Completing the square for a linear-plus-quadratic potential on the line

(a) A particle on the line has H = −d²/dx² + V with V = x²/2 − |x|/4 (ħ²/2m = 1). E₀ is its lowest energy. Bound E₀ from below by factorizing H, and from above by a trial state.
(b) E₀ is its lowest energy among odd states. The rest is as in (a).

Bounds are rounded outwards (lower ones down, upper ones up). Gaps, and the percentages by which bounds miss, come from the rounded numbers as printed.

(a) The ground state has no node, so work among even states. By symmetry all formulas are written for x > 0.

For real W(x), integrating ‖ψ′ + Wψ‖² by parts gives H = A†A + U, with A = d/dx + W and U = V + W′ − W² (W(0) = 0 leaves no boundary term). As A†A ≥ 0, E₀ ≥ inf U, and a number lies under U if the difference can be written with no negative term.

With W = ax, U = (1/2 − a²)x² − x/4 + a, and inf U is largest near a = 0.602. For W = 3x/5,
  W′ = 3/5 and W² = 9x²/25
  U = 7x²/50 − x/4 + 3/5
  U − 39/80 = 7x²/50 − x/4 + 9/80 = (5/36)(x − 9/10)² + x²/900 ≥ 0
so E₀ ≥ 39/80 = 0.4875.

Upper bound. The mean energy of any trial state is at least E₀. The state ψ = e^(−a²x²/2) has ⟨xⁿ⁺²⟩/⟨xⁿ⟩ = (n + 1)/(2a²) and ⟨x⟩ = 1/(√π·a), and kinetic energy a²/2. So ⟨H⟩ = a²/2 + 1/(4a²) − 1/(4√π·a), which has a minimum near a = 0.790, and a = 4/5 gives E₀ ≤ 8/25 + 25/64 − 5/(16√π) < 0.53432.

So 0.48750 ≤ E₀ ≤ 0.53432, a gap of 8.3% of the zero-point energy (0.565). Numerically (uncertified) E₀ ≈ 0.533736. On the same scale the lower bound misses it by 8.2%, and the upper by 0.10%. In the numerical state, ⟨A†A⟩ makes up 2% of E₀ − 39/80 and ⟨U − 39/80⟩ the other 98%.

(b) Writing ψ = xf(|x|) makes f a radial function in 3 dimensions, with ∇²f = f″ + 2f′/x and weight x². Below, x stands for |x|.

For real W(x), integrating ‖f′ + Wf‖² by parts gives H = A†A + U, with A = d/dx + W and U = V + div W − W², where div W = W′ + 2W/x (it is enough to treat f that vanish near x = 0).

With W = ax, U = (1/2 − a²)x² − x/4 + 3a, and inf U is largest near a = 0.646. For W = 13x/20,
  div W = 39/20 and W² = 169x²/400
  U = 31x²/400 − x/4 + 39/20
  U − 271/155 = 31x²/400 − x/4 + 25/124 = (31/400)(x − 50/31)² ≥ 0
so E₀ ≥ 271/155 > 1.74838.

Upper bound. The state f = e^(−a²x²/2) has ⟨xⁿ⁺²⟩/⟨xⁿ⟩ = (n + 3)/(2a²) and ⟨x⟩ = 2/(√π·a), and kinetic energy 3a²/2. So ⟨H⟩ = 3a²/2 + 3/(4a²) − 1/(2√π·a), which has a minimum near a = 0.807, and a = 13/16 gives E₀ ≤ 507/512 + 192/169 − 8/(13√π) < 1.77914.

So 1.74838 ≤ E₀ ≤ 1.77914, a gap of 1.7% of the height above the bottom of the well (1.81). Numerically (uncertified) E₀ ≈ 1.778715. On the same scale the lower bound misses it by 1.7%, and the upper by 0.023%. In the numerical state, ⟨A†A⟩ makes up 1% of E₀ − 271/155 and ⟨U − 271/155⟩ the other 99%.